Casimir bounds for Cr₇ as an open chain of 7

All 7 sites are Cr³⁺ (s = 3/2). H = Σ J Sᵢ·Sⱼ over 6 bonds (model values, cm⁻¹):
J = 12 on 1–2, 2–3, 3–4, 4–5, 5–6, 6–7
Bound E₀, the lowest of its 16,384 energies, by splitting H into solvable pieces.

Bounds are rounded outwards (lower ones down, upper ones up). Gaps, the slack and its shares come from the printed numbers.

If H is a sum of pieces, E₀ is at least the sum of their lowest eigenvalues. S(A) sums the spins on the sites A, so S(A)² = Σ s(s+1) + 2Σ Sᵢ·Sⱼ. Two such spins of sizes a and b, coupled to c (written a ⊗ b → c), have S(A)·S(B) = [c(c+1) − a(a+1) − b(b+1)]/2. Images are under (1 7)(2 6)(3 5).

Minimizing each bond, E₀ ≥ −6×12×(3/2)×(3/2 + 1) = −270. That would need S₂·S(1,3) = −2×3.75 = −7.5, below its minimum −6.

A star is a site with some of its neighbours. A linear program shares the couplings among stars:
  12 S₂·S(1,3) ≥ −12×(3/2)×(3 + 1) = −72; likewise S₆·S(5,7)
  12 S₄·S(3,5) ≥ −12×(3/2)×(3 + 1) = −72
So E₀ ≥ −2×72 − 72 = −216.

Any state's mean energy bounds E₀ from above. A collinear state with 2, 4, 6 down satisfies every bond and gives −6×27 = −162. In a coupled state Sᵢ acts as gᵢS(A) (projection theorem), with g = 1 at first. Joining A to B adds the energy K times the product S(A)·S(B), where K = Σ J gᵢgⱼ over the bonds between them:
  Align S(1,3) to 3: g = 1/2.
  Align S(5,7) to 3: g = 1/2.
  S(1,3) with S₂, 3 ⊗ 3/2 → 3/2: product (3.75 − 12 − 3.75)/2 = −6, K = 2×12×(1/2) = 12, energy −72; g scales by (12 − 6)/3.75 = 8/5 and −3/5.
  S(5,7) with S₆, 3 ⊗ 3/2 → 3/2: product (3.75 − 12 − 3.75)/2 = −6, K = 2×12×(1/2) = 12, energy −72; g scales by (12 − 6)/3.75 = 8/5 and −3/5.
  S(1,2,3) with S(5,6,7), 3/2 ⊗ 3/2 → 3: product (12 − 3.75 − 3.75)/2 = 2.25, K = 0, energy 0; g scales by 1/2 and 1/2.
  S(1,2,3,5,6,7) with S₄, 3 ⊗ 3/2 → 3/2: product (3.75 − 12 − 3.75)/2 = −6, K = 2×12×(2/5) = 9.6, energy −57.6.
So E₀ ≤ −2×72 − 57.6 = −201.6, with S = 3/2.

method | certified E₀ | relative gap to −208.76
6 bonds | ≥ −270.00 | 29%
+ 5 stars | ≥ −216.00 | 3.5%
+ mixtures of S(A)², S(B)², S(A)·S(B) (0.1 s) | ≥ −216.00 | 3.5%
SDP, ⟨O†O⟩ ≥ 0 for O linear in the spins (12 moments, <0.1 s) | ≥ −270.01 | 29%
SDP, O quadratic (135 moments, 0.2 s) | ≥ −209.81 | 0.50%
collinear | ≤ −162.00 | 22%
coupled | ≤ −201.60 | 3.4%
diagonalization (blocks ≤ 426, 0.3 s) | −208.77 to −208.76 | 0

Uncertified ⟨Sᵢ·Sⱼ⟩, averaged over images, in the ground state (coupled state in brackets): −3.15 (−3.00) on 1–2, −2.71 (−3.00) on 2–3, −2.84 (−2.40) on 3–4. The last split's slack, −208.76 + 216 = 7.24, divides among its pieces by how far their means in that state (from unrounded correlations) exceed their minima:
piece | mean | minimum | share with images
12 S₄·S(3,5) | −68.2 | −72 | 52%
12 S₂·S(1,3) | −70.28 | −72 | 48%

Diagonalization finds S = 3/2 for the ground state. It puts other total spins, led by 1/2, above −201.83, so at least 6.93 cm⁻¹ higher.